Testing the harmonic approximation for a quadratic-plus-cubic potential in five dimensions

A particle in five dimensions has H = −∇² + V with V = 9r³ + r² (ħ²/2m = 1). E₀ is its lowest energy with angular momentum ℓ = 1. Let C be the estimate of E₀ from the harmonic approximation at the minimum of V. Prove or refute the claim E₀ ≥ C.

Bounds are rounded outwards (lower ones down, upper ones up). Gaps and percentages come from the rounded numbers as printed.

Writing ψ = rYf(r), with Y a spherical harmonic, makes f a radial function in 7 dimensions, with ∇²f = f″ + 6f′/r and weight r⁶.

V is least at r = 0, where V ≈ r², a 7-dimensional oscillator. So C = 7.

For real W(r), integrating ‖f′ + Wf‖² by parts gives H = A†A + U, with A = d/dr + W and U = V + div W − W², where div W = W′ + 6W/r (it is enough to treat f that vanish near r = 0). As A†A ≥ 0, E₀ ≥ inf U, and a number lies under U if the difference can be written with no negative term. With W = ar, U = 9r³ + (1 − a²)r² + 7a, and inf U is largest near a = 3.75. For W = 4r,
  div W = 28 and W² = 16r²
  U = 9r³ − 15r² + 28
  U − 1768/81 = 9r³ − 15r² + 500/81 = (r − 10/9)²(9r + 5) ≥ 0
so E₀ ≥ 1768/81 > 21.82. That exceeds C, so the claim is true here.

Upper bound. The mean energy of any trial state is at least E₀. The state f = e^(−a²r²/2) has ⟨rⁿ⁺²⟩/⟨rⁿ⟩ = (n + 7)/(2a²) and ⟨r⟩ = 16/(5√π·a), and kinetic energy 7a²/2. So ⟨H⟩ = 7a²/2 + 576/(5√π·a³) + 7/(2a²), which has a minimum near a = 1.97, and a = 2 gives E₀ ≤ 14 + 72/(5√π) + 7/8 = 119/8 + 72/(5√π) < 23.00.

So 21.82 ≤ E₀ ≤ 23.00, a gap of 5.1% of the height above the bottom of the well. Numerically (uncertified) E₀ ≈ 22.949. On the same scale the lower bound misses it by 4.9%, and the upper by 0.22%. C = 7 lies below the numerical E₀ by 69% of that scale.